An exciton in a spherical nanocrystal with an ionized acceptor

An electron (1) and a hole (2) have the mass ratio m₂/m₁ = 7. In excitonic units, without image forces, H = −0.4375∇₁² − 0.0625∇₂² + 1/r₁ − 1/r₂ − 1/r₁₂, in the continuum ball r < 2, with ψ = 0 at its wall. Enclose E, the lowest L = 0 level.

Bounds are rounded outwards (lower ones, floors and orbital energies down, and upper ones and Ritz values up). Gaps and differences come from the printed numbers.

With T₁ and T₂ the kinetic terms, 0.6T₁ + 0.06T₂ − 1/r₁₂ is hydrogen-like with 1/μ = 0.5325, so it's at least −μ/2 ≥ −0.939. The rest, with 0.4T₁ and 0.94T₂, has independent particles. Their orbitals, bounded by local energies and named as in hydrogen, put floors under the first levels. The last column is an estimate from above, from the largest basis below.
level | orbitals | their energies | floor | Ritz value
1 | 1s 1s | 1.462, −4.256 | −3.733 | −2.914
2 | 2s 1s | 3.129, −4.256 | −2.066 | 0.072
3 | 1s 2s | 1.462, −1.063 | −0.540 | 0.356
4 | 2p 2p | 1.761, −1.064 | −0.242 | 0.923
5 | 1s 3s | 1.462, −0.346 | 0.177 | 1.161
Given a floor ρ under level 2, Temple's inequality is E ≥ ⟨H⟩ − variance/(ρ − ⟨H⟩) for ⟨H⟩ < ρ. Lehmann's method optimizes it, and can use any later floor that exceeds the previous level's Ritz value, as at level 2.

Let x₁, x₂ and x₁₂ be the distances in units of the radius. Trial functions are (1 − x₁)(1 − x₂) times a polynomial Q in them.
Q = 1 has, in the unit ball, ⟨−½∇₁²⟩ = 5, ⟨−½∇₂²⟩ = 5, ⟨1/x₁⟩ = 5/2, ⟨1/x₂⟩ = 5/2 and ⟨1/x₁₂⟩ = 25/14. In H these count 7/32, 0.03125, 0.5, −0.5 and −0.5 times. So ⟨H⟩ ≈ 1.0938 + 0.1563 + 1.2500 − 1.2500 − 0.8929, and E ≤ 0.358. That is above the floor −2.066, so Temple's bound is void.
Q = −1 + x₂ has ⟨−½∇₁²⟩ = 5, ⟨−½∇₂²⟩ = 7, ⟨1/x₁⟩ = 5/2, ⟨1/x₂⟩ = 7/2 and ⟨1/x₁₂⟩ = 133/66. So ⟨H⟩ ≈ 1.0938 + 0.2188 + 1.2500 − 1.7500 − 1.0076, and E ≤ −0.195. That is above the floor −2.066, so Temple's bound is void.
Q = −1 + 3x₂ − 2x₂² has ⟨−½∇₁²⟩ = 5, ⟨−½∇₂²⟩ = 24, ⟨1/x₁⟩ = 5/2, ⟨1/x₂⟩ = 6 and ⟨1/x₁₂⟩ = 29/13. So ⟨H⟩ ≈ 1.0938 + 0.7500 + 1.2500 − 3.0000 − 1.1154, and E ≤ −1.021. That is above the floor −2.066, so Temple's bound is void.

All Q up to a given degree, with gaps relative to ⟨1/r₁₂⟩ ≈ 1.21:
degree | functions | level whose floor is used | Lehmann lower | Ritz upper | relative gap | seconds, given the integrals
0 | 1 | – | no bound | 0.358 | – | 0.003
1 | 4 | – | no bound | −0.499 | – | 0.003
2 | 10 | – | no bound | −1.280 | – | 0.003
3 | 20 | – | no bound | −1.952 | – | 0.004
4 | 35 | 2 | −20 | −2.44 | 15 | 0.008
5 | 56 | 2 | −9.0 | −2.73 | 5.2 | 0.008
7 | 120 | 2 | −3.43 | −2.903 | 0.44 | 0.03
9 | 220 | 2 | −2.932 | −2.914 | 0.015 | 0.04
The first of these printed bounds to beat the floor −3.733 is at degree 7.

At degree 5, keeping only some powers of x₁₂, with the best Ritz value standing for E:
powers | functions | Lehmann | Ritz | E − Lehmann | Ritz − E
0 only | 21 | −9.5 | −2.72 | 6.6 | 0.19
0, 2, 4 | 34 | −9.5 | −2.73 | 6.6 | 0.18
0, 1 | 36 | −9.2 | −2.73 | 6.3 | 0.18

The best function's kinetic energies are 1.087 and 4.006, and the central charge contributes 1.206 and −8.000 (uncertified). As the radius varies:
radius | lower | upper
1.2 | −0.96199 | −0.96189
1.6 | −2.30097 | −2.30009
2 | −2.932 | −2.914
2.4 | −3.70 | −3.24